A trapped electron with 32 nuclei, in a field

An electron spin 1/2 has H = 2000 Sᶻ + Σ A S·I (model values, MHz) with 8 × ³⁵Cl (I = 3/2, A = 40), 12 × ¹⁹F (I = 1/2, A = 24) and 12 × ³⁹K (I = 3/2, A = 15). Bound the lowest energy E at M = Sᶻ + Σ Iᶻ = −29/2, −1/2 and 37/2.

Bounds are rounded outwards (lower ones down, upper ones up), and the pieces' minima and the coefficients in Hψ/ψ are rounded down. Gains and percentages come from the printed bounds.

A star of bonds has no sign problem, so by Perron–Frobenius each group's total spin K is maximal in the lowest state, K = (12, 6, 18). Give each a piece A S·K + βSᶻ − μm, with m = Sᶻ + Kᶻ. These sum to H − μM if Σβ = 2000 + 2μ, and then E ≥ μM + the sum of their minima. Their lower Breit–Rabi levels are −A/4 − μm − ½√(A²(K+½)² + 2Aβm + β²), or AK/2 ± β/2 − μm in the stretched states m = ±(K+½). With μ = 0, β = (1059, 511, 430) gives E ≥ −775.794 − 330.177 − 352.912 = −1458.883 at every M.

Barta's bound is E ≥ min Hψ/ψ for any ψ > 0, with the off-diagonal elements made negative. View a group as 2K qubits with n up, and take ψ = Π zⁿ. To the diagonal energy, flip-flops add −Σ|A|z(2K − n)/2 with the electron up, and −Σ|A|n/(2z) with it down.

M = −29/2. The basis state Sᶻ = −1/2, Kᶻ = (10, −6, −18) gives E ≤ −(2000 + 40×10 − 24×6 − 15×18)/2 = −993. With μ = −15 the minima are:
  A = 40, β = 1005, at m = 13/2: −10 + 97.5 − ½√(500² + 522600 + 1005²) ≥ −580.075
  A = 24, β = 440, at m = −9/2: −6 − 67.5 − ½√(156² − 95040 + 440²) ≥ −248.783
  A = 15, β = 525, at m = −37/2 (stretched): 135 − 262.5 − 277.5 ≥ −405.000
So E ≥ −580.075 − 248.783 − 405.000 + 217.5 = −1016.358. With z = (3.46, 0.87, 0.41), Hψ/ψ is at least:
  electron up, Σn = 21: −1343.78 + 89.2n₁ + 22.44n₂ + 10.575n₃, least at (0, 0, 21): −1121.705
  electron down, Σn = 22: −553 − 25.781n₁ − 25.794n₂ − 25.793n₃, least at (0, 12, 10): −1120.458
So E ≥ −1121.705 by Barta. Diagonalizing 429 states certifies [−1013.742, −1013.741], with ⟨Kᶻ⟩ ≈ (7.87, −4.47, −17.42).

M = −1/2. The basis state Sᶻ = −1/2, Kᶻ = (12, 6, −18) gives E ≤ −(2000 + 40×12 + 24×6 − 15×18)/2 = −1177. With μ = −10 the minima are:
  A = 40, β = 539, at m = 23/2: −10 + 115 − ½√(500² + 495880 + 539²) ≥ −404.019
  A = 24, β = 539, at m = 9/2: −6 + 45 − ½√(156² + 116424 + 539²) ≥ −289.360
  A = 15, β = 902, at m = −31/2: −3.75 − 155 − ½√(277.5² − 419430 + 902²) ≥ −501.963
So E ≥ −404.019 − 289.360 − 501.963 + 5 = −1190.342. With z = (3.47, 3.46, 0.941), Hψ/ψ is at least:
  electron up, Σn = 35: −1864.91 + 89.4n₁ + 53.52n₂ + 14.557n₃, least at (0, 0, 35): −1355.415
  electron down, Σn = 36: −553 − 25.764n₁ − 15.469n₂ − 15.471n₃, least at (24, 0, 12): −1356.988
So E ≥ −1356.988 by Barta. Diagonalizing 649 states certifies [−1183.42, −1183.41], with ⟨Kᶻ⟩ ≈ (11.64, 5.17, −16.81).

M = 37/2. The basis state Sᶻ = −1/2, Kᶻ = (12, 6, 1) gives E ≤ −(2000 + 40×12 + 24×6 + 15×1)/2 = −1319.5. With μ = −7.2 the minima are:
  A = 40, β = 456, at m = 23/2: −10 + 82.8 − ½√(500² + 419520 + 456²) ≥ −395.564
  A = 24, β = 262.6, at m = 11/2: −6 + 39.6 − ½√(156² + 69326.4 + 262.6²) ≥ −168.032
  A = 15, β = 1267, at m = 3/2: −3.75 + 10.8 − ½√(277.5² + 57015 + 1267²) ≥ −652.365
So E ≥ −395.564 − 168.032 − 652.365 − 133.2 = −1349.161. With z = (6.9, 12, 20), Hψ/ψ is at least:
  electron up, Σn = 54: −9887 + 158n₁ + 156n₂ + 157.5n₃, least at (6, 12, 36): −1397
  electron down, Σn = 55: −553 − 22.899n₁ − 13n₂ − 7.875n₃, least at (24, 12, 19): −1408.201
So E ≥ −1408.201 by Barta. Diagonalizing 325 states certifies [−1336.149, −1336.148], with ⟨Kᶻ⟩ ≈ (11.57, 5.48, 1.94).

Each bound's distance from the upper end of E's enclosure, relative to that end's gain below the basis state. The last two bounds optimize a log ψ that is quadratic in the n's:
M | gain | pieces | Barta | quadratic, lower | quadratic, upper
−29/2 | 20.741 | 13% | 521% | −1015.13 (6.7%) | −1013.706 (0.17%)
−1/2 | 6.41 | 108% | 2708% | −1195.57 (190%) | −1183.14 (4.2%)
37/2 | 16.648 | 78% | 433% | −1347.66 (69%) | −1336.052 (0.58%)